Four spins coupled to two boson modes

X and Z are Pauli matrices, a string is a product of them, and a₁ and a₂ annihilate bosons. Enclose the lowest eigenvalue E₀ of
  (a) H = Z₁Z₄ − 2Z₃Z₄ − 3X₁ − 3X₂ − 2X₃ − 4X₄ + 2a₁†a₁ + (a₁ + a₁†)(Z₁ + 2Z₂ + Z₃ + Z₄) + a₂†a₂ + (a₂ + a₂†)(2Z₂ + 2Z₄)
  (b) H = −2Z₁Z₄ + Z₃Z₄ − 2X₁ − 4X₂ − 3X₃ − X₄ + a₁†a₁ + (a₁ + a₁†)(Z₁ + Z₂ + Z₃ + 2Z₄) + a₂†a₂ + (a₂ + a₂†)(Z₂ + 2Z₄)
  (c) H = Z₁Z₄ + Z₃Z₄ − X₁ − 3X₂ − 2X₃ − X₄ + a₁†a₁ + (a₁ + a₁†)(Z₁ + Z₂ + Z₃ + 2Z₄) + a₂†a₂ + (a₂ + a₂†)(Z₂ − Z₄)
  (d) H = −Z₁Z₄ + Z₃Z₄ − 3X₁ − X₂ − 2X₃ − 3X₄ + a₁†a₁ + (a₁ + a₁†)(2Z₁ + Z₂ + 2Z₃ + Z₄) + 4a₂†a₂ + (a₂ + a₂†)(2Z₂ + Z₄)

Bounds are rounded outwards (lower ones down, upper ones up). Percentages come from the rounded numbers as printed.

(a) A mode of frequency ω that couples to a spin operator Q has ωa†a + (a + a†)Q = ω(a + Q/ω)†(a + Q/ω) − Q²/ω. The first term is nonnegative, and is dropped. Here Q²/ω is
  (Z₁ + 2Z₂ + Z₃ + Z₄)²/2 = 7/2 + 2Z₁Z₂ + Z₁Z₃ + Z₁Z₄ + 2Z₂Z₃ + 2Z₂Z₄ + Z₃Z₄, for a₁
  (2Z₂ + 2Z₄)²/1 = 8 + 8Z₂Z₄, for a₂
so H ≥ −23/2 + K, with K = −3Z₃Z₄ − 3X₁ − 3X₂ − 2X₃ − 4X₄ − 2Z₁Z₂ − Z₁Z₃ − 2Z₂Z₃ − 10Z₂Z₄. On any set of mutually anticommuting strings P, Σ⟨P⟩² ≤ 1, because the operator Σ⟨P⟩P has the mean Σ⟨P⟩² and squares to that same number. These inequalities can be added with weights. The weighted sets
  2 × {X₁, Z₁Z₂}
  1 × {X₁, Z₁Z₃}
  2 × {X₂, Z₂Z₃}
  3 × {X₂, Z₂Z₄}
  6 × {X₄, Z₂Z₄}
  3 × {Z₃Z₄, X₃}
add up to 3⟨Z₃Z₄⟩² + 3⟨X₁⟩² + 5⟨X₂⟩² + 3⟨X₃⟩² + 6⟨X₄⟩² + 2⟨Z₁Z₂⟩² + ⟨Z₁Z₃⟩² + 2⟨Z₂Z₃⟩² + 9⟨Z₂Z₄⟩² ≤ 17. By Cauchy–Schwarz, with each squared coupling divided by its coefficient in that sum,
  ⟨K⟩² ≤ 17·(9/3 + 9/3 + 9/5 + 4/3 + 16/6 + 4/2 + 1 + 4/2 + 100/9) = 21352/45,
so E₀ ≥ −33.2828.

For an upper bound, give the spins (⟨Z⟩, ⟨X⟩) = (0.8, 0.6), (1, 0), (0.96, 0.28), (0.96, 0.28), so that ⟨Q⟩ is 4.72 for a₁ and 3.92 for a₂. A coherent state with a = −⟨Q⟩/ω adds −⟨Q⟩²/ω, and ⟨H⟩ = 0.8·0.96 − 2·0.96·0.96 − 3·0.6 − 2·0.28 − 4·0.28 − 0.5·22.2784 − 15.3664 = −31.0608.

Hence −33.2828 ≤ E₀ ≤ −31.0608, a gap of 7.2% of the trial energy's depth below the mean over all spin states with no bosons (at 0).

(b) Here Q²/ω is
  (Z₁ + Z₂ + Z₃ + 2Z₄)²/1 = 7 + 2Z₁Z₂ + 2Z₁Z₃ + 4Z₁Z₄ + 2Z₂Z₃ + 4Z₂Z₄ + 4Z₃Z₄, for a₁
  (Z₂ + 2Z₄)²/1 = 5 + 4Z₂Z₄, for a₂
so H ≥ −12 + K, with K = −6Z₁Z₄ − 3Z₃Z₄ − 2X₁ − 4X₂ − 3X₃ − X₄ − 2Z₁Z₂ − 2Z₁Z₃ − 2Z₂Z₃ − 8Z₂Z₄. The weighted sets
  1 × {X₁, Z₁Z₂}
  1 × {X₂, Z₁Z₂}
  2 × {X₃, Z₁Z₃}
  2 × {X₃, Z₂Z₃}
  4 × {Z₁Z₄, X₁}
  2 × {Z₁Z₄, X₄}
  8 × {X₂, Z₂Z₄}
  3 × {Z₃Z₄, X₃}
add up to 6⟨Z₁Z₄⟩² + 3⟨Z₃Z₄⟩² + 5⟨X₁⟩² + 9⟨X₂⟩² + 7⟨X₃⟩² + 2⟨X₄⟩² + 2⟨Z₁Z₂⟩² + 2⟨Z₁Z₃⟩² + 2⟨Z₂Z₃⟩² + 8⟨Z₂Z₄⟩² ≤ 23. By Cauchy–Schwarz,
  ⟨K⟩² ≤ 23·(36/6 + 9/3 + 4/5 + 16/9 + 9/7 + 1/2 + 4/2 + 4/2 + 4/2 + 64/8) = 396497/630,
so E₀ ≥ −37.0871.

For an upper bound, give the spins (⟨Z⟩, ⟨X⟩) = (−0.96, 0.28), (−0.96, 0.28), (−0.96, 0.28), (−1, 0), so that ⟨Q⟩ is −4.88 for a₁ and −2.96 for a₂. Then ⟨H⟩ = −2·(−0.96)·(−1) + (−0.96)·(−1) − 2·0.28 − 4·0.28 − 3·0.28 − 23.8144 − 8.7616 = −36.056.

Hence −37.0871 ≤ E₀ ≤ −36.056, a gap of 2.9% of the trial energy's depth below the mean over all spin states with no bosons (at 0).

(c) Here Q²/ω is
  (Z₁ + Z₂ + Z₃ + 2Z₄)²/1 = 7 + 2Z₁Z₂ + 2Z₁Z₃ + 4Z₁Z₄ + 2Z₂Z₃ + 4Z₂Z₄ + 4Z₃Z₄, for a₁
  (Z₂ − Z₄)²/1 = 2 − 2Z₂Z₄, for a₂
so H ≥ −9 + K, with K = −3Z₁Z₄ − 3Z₃Z₄ − X₁ − 3X₂ − 2X₃ − X₄ − 2Z₁Z₂ − 2Z₁Z₃ − 2Z₂Z₃ − 2Z₂Z₄. The weighted sets
  2 × {X₂, Z₁Z₂}
  1 × {X₁, Z₁Z₃}
  1 × {X₃, Z₁Z₃}
  2 × {X₂, Z₂Z₃}
  1 × {Z₁Z₄, X₁}
  2 × {Z₁Z₄, X₄}
  2 × {X₂, Z₂Z₄}
  3 × {Z₃Z₄, X₃}
add up to 3⟨Z₁Z₄⟩² + 3⟨Z₃Z₄⟩² + 2⟨X₁⟩² + 6⟨X₂⟩² + 4⟨X₃⟩² + 2⟨X₄⟩² + 2⟨Z₁Z₂⟩² + 2⟨Z₁Z₃⟩² + 2⟨Z₂Z₃⟩² + 2⟨Z₂Z₄⟩² ≤ 14. By Cauchy–Schwarz,
  ⟨K⟩² ≤ 14·(9/3 + 9/3 + 1/2 + 9/6 + 4/4 + 1/2 + 4/2 + 4/2 + 4/2 + 4/2) = 245,
so E₀ ≥ −9 − 7√5 ≥ −24.6525.

For an upper bound, give the spins (⟨Z⟩, ⟨X⟩) = (−1, 0), (−0.96, 0.28), (−0.96, 0.28), (−1, 0), so that ⟨Q⟩ is −4.92 for a₁ and 0.04 for a₂. Then ⟨H⟩ = (−1)·(−1) + (−0.96)·(−1) − 3·0.28 − 2·0.28 − 24.2064 − 0.0016 = −23.648.

Hence −24.6525 ≤ E₀ ≤ −23.648, a gap of 4.2% of the trial energy's depth below the mean over all spin states with no bosons (at 0).

(d) Here Q²/ω is
  (2Z₁ + Z₂ + 2Z₃ + Z₄)²/1 = 10 + 4Z₁Z₂ + 8Z₁Z₃ + 4Z₁Z₄ + 4Z₂Z₃ + 2Z₂Z₄ + 4Z₃Z₄, for a₁
  (2Z₂ + Z₄)²/4 = 5/4 + Z₂Z₄, for a₂
so H ≥ −45/4 + K, with K = −5Z₁Z₄ − 3Z₃Z₄ − 3X₁ − X₂ − 2X₃ − 3X₄ − 4Z₁Z₂ − 8Z₁Z₃ − 4Z₂Z₃ − 3Z₂Z₄. The weighted sets
  4 × {X₁, Z₁Z₂}
  5 × {X₁, Z₁Z₃}
  3 × {X₃, Z₁Z₃}
  3 × {X₂, Z₂Z₃}
  1 × {X₃, Z₂Z₃}
  5 × {Z₁Z₄, X₄}
  3 × {X₄, Z₂Z₄}
  2 × {Z₃Z₄, X₃}
  1 × {Z₃Z₄, X₄}
add up to 5⟨Z₁Z₄⟩² + 3⟨Z₃Z₄⟩² + 9⟨X₁⟩² + 3⟨X₂⟩² + 6⟨X₃⟩² + 9⟨X₄⟩² + 4⟨Z₁Z₂⟩² + 8⟨Z₁Z₃⟩² + 4⟨Z₂Z₃⟩² + 3⟨Z₂Z₄⟩² ≤ 27. By Cauchy–Schwarz,
  ⟨K⟩² ≤ 27·(25/5 + 9/3 + 9/9 + 1/3 + 4/6 + 9/9 + 16/4 + 64/8 + 16/4 + 9/3) = 810,
so E₀ ≥ −45/4 − 9√10 ≥ −39.7105.

For an upper bound, give the spins (⟨Z⟩, ⟨X⟩) = (1, 0), (1, 0), (1, 0), (0.96, 0.28), so that ⟨Q⟩ is 5.96 for a₁ and 2.96 for a₂. Then ⟨H⟩ = −0.96 + 0.96 − 3·0.28 − 35.5216 − 0.25·8.7616 = −38.552.

Hence −39.7105 ≤ E₀ ≤ −38.552, a gap of 3.0% of the trial energy's depth below the mean over all spin states with no bosons (at 0).